A moment bootstrap for the t–J model on the stub chain at n = 5/9

Spin-½ electrons move on an infinite one-dimensional lattice with sites A, B and C in each cell, and the operators c are projected so that no site is doubly occupied. Each cell's bonds, with the far end's cell offset in brackets, are of two types:
  α (backbone): A–B, B–A(1), with t = 1, J = 0.4
  β (stubs): A–C, with t = 2, J = 1.6
Coordination numbers are 3 for A, 2 for B, and 1 for C.

  H = Σ_bonds [−t T_ij + J(S_i·S_j − (1/4) n_i n_j)],

with T_ij = Σ_σ (c†_iσ c_jσ + h.c.), n_i = n_i↑ + n_i↓ and S_i the spin at i. There are n = 5/9 electrons per site, or 5/3 per cell, and e is the ground-state energy per site. Which families of operators raise the lower bound on e most?

Bounds on e are rounded outwards (lower ones down, upper ones up). Gaps and percentages come from the rounded bounds.

For any operators O_a, the matrix ⟨O_a† O_b⟩ is positive semidefinite. The expectation values (moments) of a ground state averaged over the symmetries of H obey this. So the least energy of all symmetric moments that do, and that have the given density, is a lower bound, which a sum of squares certifies. Sites are named by position, so B1 is site B of cell 1. The equations of motion
  [c↑(A1), H] = −[c↑(B0) + c↑(B1)] − 2 c↑(C1) − 0.1 [n(B0) + n(B1)] c↑(A1) + 0.2([S(B0) + S(B1)]·σ c(A1))↑ + 0.5 n(A1) [c↑(B0) + c↑(B1)] − (S(A1)·σ [c(B0) + c(B1)])↑ − 0.4 n(C1) c↑(A1) + 0.8(S(C1)·σ c(A1))↑ + n(A1) c↑(C1) − 2(S(A1)·σ c(C1))↑,
  [c↑(B0), H] = −[c↑(A0) + c↑(A1)] − 0.1 [n(A0) + n(A1)] c↑(B0) + 0.2([S(A0) + S(A1)]·σ c(B0))↑ + 0.5 n(B0) [c↑(A0) + c↑(A1)] − (S(B0)·σ [c(A0) + c(A1)])↑,
  [c↑(C0), H] = −2 c↑(A0) − 0.4 n(A0) c↑(C0) + 0.8(S(A0)·σ c(C0))↑ + n(C0) c↑(A0) − 2(S(C0)·σ c(A0))↑
suggest which O to try, with σ the Pauli matrices.

Positive density matrices on single bonds, kept throughout, give e ≥ −1.3000. At that optimum the amplitudes g = ⟨c†_i↑ c_j↑⟩ around site A have Σg² = 2 × 0.250² + 0.205² ≈ 0.167, within Pauli's limit ⟨n↑⟩(1 − ⟨n↑⟩) = 0.2483 × 0.7517 ≈ 0.187. Operators are taken from windows: those of radius 0 to 5, counted in bonds, around the sites A0 B0 hold 2, 5, 8, 11, 14 and 17 sites. Taking as O every c_i and c†_i in the largest window gives −1.2037. That optimum has Σg² = 2 × 0.193² + 0.209² ≈ 0.118. The site is empty, spin up or spin down with probabilities 0.377, 0.3115 and 0.3115, and Cauchy–Schwarz limits Σg² to 0.377 × 0.3115 ≈ 0.117. With windows of radius 0, 1, 2, 3 and 5 this bound is −1.3000, −1.2253, −1.2074, −1.2044 and −1.2037.

Upper bounds come from trial states. Uncorrelated sites, filled at random, have energy −5/81. A Fermi sea with one fixed spin direction on each site (a net spin of 0.28 per site) gives e ≤ −0.8106. Matrix-product states of bond dimension 16, 40 and 100 give e ≤ −0.9700, −0.9707 and −0.9709. A gap is the distance from a lower bound to −0.9709, relative to the energy −5/81 + 0.9709 ≈ 0.9092 gained over the uncorrelated sites.

Each round now tries every remaining family and keeps the best. One-site operators fill the window of radius 5, and the others that of radius 4, which has 13 bonds. Here a pair i, j is a bond; a triple i, j, k is any three connected sites; l is two bonds from i; ñ_i = n_i − 2/3. Adjoints and all spin components are included. The 5-site ρ is the density matrix of the sites A0 B0 C0 A1 C1. A ground state also has ⟨[H, O]⟩ = 0, which is tried for number-conserving O of low degree whose equation needs no new moments. Trials above a size limit were skipped. Each entry is the rise of the rounded lower bound, in percent of the distance 0.2328 from −1.2037 to the upper bound, and 0 stands for anything under 0.05.
family | new moments at first | round 1 | round 2 | round 3 | round 4
{n_i, S_i, c†_i c_j} | 224 | 72.6 | 0.3 | 0.5 | 0.1
c_i c_j | 46 | 0 | 0 | 0 | 0
ñ_i c_j | 156 | 60.0 | 2.1 | 1.2 | 0.6
S_i c_j | 230 | 86.9 | kept | kept | kept
S_i S_j | 66 | 0 | 0 | 0 | 0
c_i c_j c_k | 204 | 0 | 0 | 0.1 | 0.2
c†_i c_l | 131 | 0 | 0 | 0 | 0
c_i c_l | 76 | 0 | 0 | 0 | 0
ñ_i c_l | 220 | 0.3 | 0.3 | 1.2 | not tried
S_i c_l | 337 | 0.6 | 4.9 | kept | kept
S_i S_l | 103 | 0 | 0 | 0 | 0
5-site ρ | 319 | 74.0 | 4.0 | 2.0 | kept
⟨[H, O]⟩ = 0 | 0 | no equations | no equations | 0 | 0
Once S_i c_j is in, the gain from S_i c_l grows from 0.6% to 4.9%. Once S_i c_l is in, the gain from ñ_i c_l grows from 0.3% to 1.2%. Most of what {n_i, S_i, c†_i c_j} offered in round 1 is also supplied by S_i c_j. Most of what 5-site ρ offered in round 1 is also supplied by S_i c_j.

In the ladder each row adds to those above it. The last columns are some uncertified means at one optimum. Sums and limits use their unrounded values.
added | moments | largest matrix | seconds for this solve alone | lower bound | gap | T_ij on α | S_i·S_j on α | n_i n_j on α | T_ij on β | S_i·S_j on β | Σg² | its Cauchy–Schwarz limit
bonds only | 9 | 2 | <0.1 | −1.3000 | 36% | 1.000 | 0.000 | 0.000 | 0.819 | −0.122 | 0.167 | 0.125
c_i | 38 | 17 | <0.1 | −1.2037 | 26% | 0.771 | −0.132 | 0.176 | 0.838 | −0.118 | 0.118 | 0.117
S_i c_j | 268 | 43 | 0.2 | −1.0014 | 3.4% | 0.530 | −0.118 | 0.226 | 0.746 | −0.145 | 0.070 | 0.123
S_i c_l | 906 | 75 | 1 | −0.9899 | 2.1% | 0.528 | −0.099 | 0.252 | 0.725 | −0.154 | 0.068 | 0.123
5-site ρ | 1162 | 75 | 3 | −0.9853 | 1.6% | 0.527 | −0.094 | 0.222 | 0.720 | −0.158 | 0.067 | 0.122
ñ_i c_j | 1554 | 101 | 5 | −0.9840 | 1.4% | 0.524 | −0.094 | 0.228 | 0.722 | −0.157 | 0.067 | 0.122

From the bound −0.9840 after round 4, leaving out c_i costs 0.0284; S_i c_j costs 0.0193; S_i c_l costs 0.0056; 5-site ρ costs 0.0031; ñ_i c_j costs 0.0013.

The gap 0.0131 of the best bound splits among the terms of H by the difference of their uncertified means:
term | coefficient per site | mean in the bound | in the best trial state | part of the gap
T_ij on α bonds | −2/3 | 0.5240 | 0.5074 | 0.0111
S_i·S_j on α bonds | 4/15 | −0.0940 | −0.0884 | 0.0015
n_i n_j on α bonds | −1/15 | 0.2276 | 0.2304 | −0.0002
T_ij on β bonds | −2/3 | 0.7217 | 0.7169 | 0.0032
S_i·S_j on β bonds | 8/15 | −0.1569 | −0.1604 | −0.0019
n_i n_j on β bonds | −2/15 | 0.2220 | 0.2274 | −0.0007
These approximate parts add up to 0.0130.

Result: −0.9840 ≤ e ≤ −0.9709, a gap of 1.4%. The best mean-field energy found, −0.8106, is too high by 0.1603 to 0.1734.